Linear He₃⁵⁺ along a magnetic field of 2.4e8 T

Nuclei of charges 2, 2 and 2 are fixed on the z axis at −0.5, 0 and 0.5, at distances r₁, r₂ and r₃ from the electron. In atomic units the nonrelativistic electron has H = ½(p + A)² − 500 − 2/r₁ − 2/r₂ − 2/r₃, with A = 500(−y, x, 0), so B = 1000, and the lowest Landau level is at 0. In the 3D continuum, enclose E, the second level with L_z = −3.

Bounds, including those on constants and percentages, are rounded outwards (lower ones down, upper ones up), as are the least and greatest depths. Gaps and percentages come from the printed numbers.

The Landau level n costs 1000n. Let Vₙ(z) be the attraction's element between levels 0 and n. A unit charge at the origin has V₀ = √500·[(15 − 18ζ² + 12ζ⁴ − 8ζ⁶)g + 30ζ − 16ζ³ + 8ζ⁵]/48, with ζ = √500·|z| and g = √π exp(ζ²) erfc ζ. That peaks at (5/16)√(500π) ≤ 12.39, where (Vₙ/V₀)² = 1/16, 9/640 and 5/1024 for n = 1, 2, 3, and falls as 1/|z| − 0.004/|z|³. On n ≥ 1, a computed matrix norm gives 1/r ≤ 0.43n√B, so the attraction uses at most 6·0.43/√1000 ≤ 0.082 of those levels' cost. Completing the square on them puts E between the second levels of the 1D wells V₀ (of all the nuclei) and
  W = V₀ + Y/0.918,  Y = Σ Vₙχₙ over all n ≥ 1.
Freezing z gives χₙ = Vₙ/(1000n), and Schur's test allows the smoothed χₙ = (1000n + ½p_z²)⁻¹Vₙ. The table's Y is summed from unrounded Vₙ.
z | axial attraction | V₀ | V₁ | V₂ | frozen Y | smoothed Y
0 | ∞ | 32.6 | 6.25 | 2.9 | 0.045 | 0.039
0.25 | 18.7 | 17.7 | 0.422 | 0.026 | 1.8e-4 | 1.9e-4
0.5 | ∞ | 30.7 | 6.23 | 2.9 | 0.045 | 0.038
0.5225 | 94.7 | 29.4 | 5.43 | 2.3 | 0.033 | 0.030
0.545 | 50.0 | 26.7 | 3.97 | 1.4 | 0.017 | 0.017
0.59 | 27.4 | 21.3 | 1.85 | 0.42 | 0.0035 | 0.0039
0.68 | 15.7 | 14.6 | 0.482 | 0.048 | 2.3e-4 | 2.6e-4
0.95 | 7.93 | 7.83 | 0.0468 | 9.2e-4 | 2.2e-6 | 2.2e-6
2.3 | 2.69 | 2.69 | 0.00119 | 1.4e-6 | 1.4e-9 | 1.4e-9

The nodes of u″ = −q²u, q² = 2(depth + ε), count the levels below ε. Take ε = −19 with the frozen W's greatest depth in each step, and ε = −14.5 with V₀'s least. Start from u(0) = 0, by symmetry, and carry q and u′/u unrounded.
z | greatest | q | final u′/u | least | q | final u′/u
0 to 0.2 | 32.7 | 5.23 | 3.02 | 18.3 | 2.76 | 4.48
0.2 to 0.34 | 19.1 | 0.447 | 2.10 | 17.7 | 2.53 | 2.14
0.34 to 0.4 | 22.3 | 2.57 | 1.51 | 19 | 3.00 | 1.41
0.4 to 0.44 | 26 | 3.74 | 0.894 | 22.2 | 3.92 | 0.750
0.44 to 0.48 | 30.1 | 4.71 | −0.00470 | 25.9 | 4.77 | −0.169
0.48 to 0.53 | 30.8 | 4.86 | −1.21 | 28.5 | 5.29 | −1.62
0.53 to 0.57 | 28.6 | 4.38 | −2.09 | 23.5 | 4.24 | −2.51
0.57 to 0.61 | 23.6 | 3.03 | −2.68 | 19.3 | 3.10 | −3.22
0.61 to 0.67 | 19.4 | 0.894 | −3.25 | 15 | 1.00 | −4.06
0.67 to 0.78 | 15.2 | 2.76i | −3.74 | 10.8 | 2.72i | −5.78
Beyond 0.78 the depths 11 and 0 add a node if u′/u < −4.00 and −5.39. With 0 and 1 nodes in z > 0, −19 ≤ E ≤ −14.5.

With fine steps, and χ₁ to χ_N smoothed and used in the trial f(z)(|0⟩ + Σχₙ|n⟩):
N | lower | upper | gap/binding | seconds
0 | −16.660 | −16.648 | 0.072% | 0.6
1 | −16.6586 | −16.6558 | 0.017% | 0.7
3 | −16.6585 | −16.6565 | 0.012% | 0.7
10 | −16.6585 | −16.6566 | 0.011% | 0.7
40 | −16.6585 | −16.6566 | 0.011% | 0.7
Relative gaps use the electron's binding energy at the best upper bound, 16.6566, or about 453 eV. The adiabatic approximation, which keeps V₀ alone, has its level between −16.6491 and −16.6482. So the fine steps account for a gap of at most 0.0055%, and that approximation misses between 0.045% and 0.062% of the binding.

The adiabatic state has ⟨V₀⟩ ≈ 21.3 and √⟨z²⟩ ≈ 0.523 (uncertified), and rms distance from the axis √(8/1000) ≈ 0.0894.

At spacing R the nuclei repel with 10/R:
R | E from | to | total from | to
0.125 | −14.985 | −14.982 | 65.015 | 65.018
0.25 | −17.320 | −17.317 | 22.680 | 22.683
0.375 | −17.422 | −17.419 | 9.244 | 9.248
0.5 | −16.659 | −16.656 | 3.341 | 3.344
0.75 | −15.008 | −15.005 | −1.675 | −1.671
1 | −13.905 | −13.902 | −3.905 | −3.902
2 | −12.271 | −12.269 | −7.271 | −7.269
These points don't bracket a minimum. A lone He⁺ with L_z = −3 has its lowest level between −10.756 and −10.754, below every total here.